Freezing one spin at a time: a lower bound for a C₁₁H₁₁ anion with one hexagon in the Hubbard model

The neutral parent is C₁₁H₁₁, with the SMILES [CH2]C1=CC(=C)C=C(C=C)C1=C. Its 11 carbons, numbered in that order, have one π orbital each, and the 11 bonds are 1–2–3–4–5, 6–7–8–9, 10–11, 2–10, 4–6 and 7–10. The Hamiltonian is H = −t Σ hᵢⱼ + U Σ nᵢ↑nᵢ↓, where hᵢⱼ = Σσ (c†ᵢσ cⱼσ + h.c.) hops along a bond. Here t = 1 and U = 3, so energies are in units of t.

We bound E₀, the lowest energy of this finite lattice model with 12 π electrons, from below using only 11×11 matrices.

Bounds are rounded outwards (lower ones down, upper ones up), unless marked “about”. Gaps and percentages come from the printed numbers.

The Hückel levels are ±2.325, ±1.578, ±1.500, ±0.847, ±0.372 and 0, so 12 free electrons close a shell below a gap of 0.372. Minimizing the one-body part and the interaction separately gives about −10.24. From above, the best determinant found, with Sᶻ = 1, gives −4.075 and a Lanczos vector of spin 0 over 213,444 determinants gives E₀ ≤ −5.221, a correlation energy of 1.146.

Every multiplet has a state with six electrons of each spin. Write H = H↑ + H↓, where H↑ has the up spins' one-body terms and half of the interaction. The down electrons don't move in H↑ (a Falicov–Kimball model), so its minimum is found by freezing them on six atoms, raising those by 1.5, and filling the lowest six levels. H↓ has the same minimum. There are 462 patterns, and all were bounded in interval arithmetic in 0.02 s. These are the lowest eight and the highest two. A bond is cut if just one of its ends holds a frozen electron.

frozen on | equivalent patterns | bonds cut | moving electrons there | energy ≥
{2, 4, 7, 9, 10, 11} | 1 | 8 | 1.86 | −3.1319
{2, 4, 7, 8, 9, 11} | 1 | 9 | 1.89 | −3.1108
{2, 4, 7, 8, 10, 11} | 1 | 7 | 1.89 | −3.0457
{2, 4, 6, 7, 9, 11} | 1 | 9 | 1.92 | −3.0430
{2, 4, 6, 7, 8, 11} | 1 | 8 | 1.91 | −3.0416
{2, 3, 4, 7, 9, 11} | 1 | 9 | 1.90 | −3.0110
{2, 4, 5, 6, 8, 10} | 1 | 8 | 1.93 | −2.9892
{2, 4, 6, 8, 10, 11} | 1 | 8 | 1.97 | −2.9732
{1, 2, 4, 5, 8, 9} | 1 | 5 | 2.35 | −2.2567
{1, 3, 5, 6, 9, 11} | 1 | 8 | 2.35 | −2.2527

With {2, 4, 7, 9, 10, 11} frozen, the filled levels are −1.513, −0.973, −0.728, −0.186, 0 and 0.269, and the next is 1.592. Before rounding, the filled levels add up to the table's first energy, so E₀ ≥ 2×(−3.1319) = −6.2638. That closes 79% of the distance from −10.24 to the upper bound and leaves 91% of the correlation energy.

Nothing yet makes the frozen and the moving electrons share one density, as the two spins do at Sᶻ = 0 in any multiplet. Adding Σ wᵢ(nᵢ↑ − nᵢ↓) to H↑ and subtracting it from H↓ leaves H unchanged, and keeps the halves mirror images. A moving electron now pays wᵢ and a frozen one −wᵢ. The table gives densities per spin and atom for the pattern above, each rounded on its own, and tuned values of w, with w₁ = 0.

atom | frozen | moving | trial state | w
1 | 0 | 0.88 | 0.57 | 0
2 | 1 | 0.31 | 0.56 | −0.18
3 | 0 | 0.81 | 0.61 | −0.07
4 | 1 | 0.29 | 0.56 | −0.18
5 | 0 | 0.89 | 0.58 | 0.01
6 | 0 | 0.80 | 0.51 | −0.1
7 | 1 | 0.29 | 0.53 | −0.15
8 | 0 | 0.76 | 0.51 | −0.15
9 | 1 | 0.17 | 0.51 | −0.08
10 | 1 | 0.52 | 0.52 | −0.16
11 | 1 | 0.28 | 0.54 | −0.04

lowest patterns now | bonds cut | filled levels' sum ≥ | Σw over the pattern | energy ≥
{1, 3, 4, 6, 8, 10} | 9 | −3.5332 | −0.66 | −2.8732
{3, 5, 6, 7, 9, 10} | 8 | −3.4222 | −0.55 | −2.8722
{1, 3, 4, 5, 7, 11} | 7 | −3.2996 | −0.43 | −2.8696
{1, 3, 5, 7, 10, 11} | 7 | −3.2793 | −0.41 | −2.8693
{1, 2, 4, 7, 9, 11} | 10 | −3.4986 | −0.63 | −2.8686
{3, 5, 6, 8, 9, 10} | 9 | −3.4171 | −0.55 | −2.8671

So E₀ ≥ 2×(−2.8732) = −5.7464, and the gap shrinks by 50%, to 46% of the correlation energy. For other U and electron numbers N the same steps give:

U | N | a lowest pattern at w = 0 | bonds cut | E₀ ≥ | with tuned w | E₀ ≤ (determinant)
−4 | 12 | {1, 3, 5, 6, 8, 10} | 11 | −31.159 | −30.906 | −29.063
0.5 | 12 | {2, 4, 7, 9, 10, 11} | 8 | −11.815 | −11.670 | −11.579
2 | 12 | {2, 4, 7, 9, 10, 11} | 8 | −8.243 | −7.811 | −6.759
4 | 12 | {2, 4, 7, 9, 10, 11} | 8 | −4.496 | −3.921 | −1.902
8 | 12 | {2, 4, 7, 9, 10, 11} | 8 | 1.356 | 1.919 | 4.252
16 | 12 | {2, 4, 7, 8, 10, 11} | 7 | 10.762 | 11.140 | 13.268
3 | 10 | {1, 3, 5, 6, 8} | 8 | −9.264 | −8.747 | −7.075
3 | 14 | {2, 3, 4, 6, 7, 8, 10} | 4 | −1.610 | −0.580 | 0.775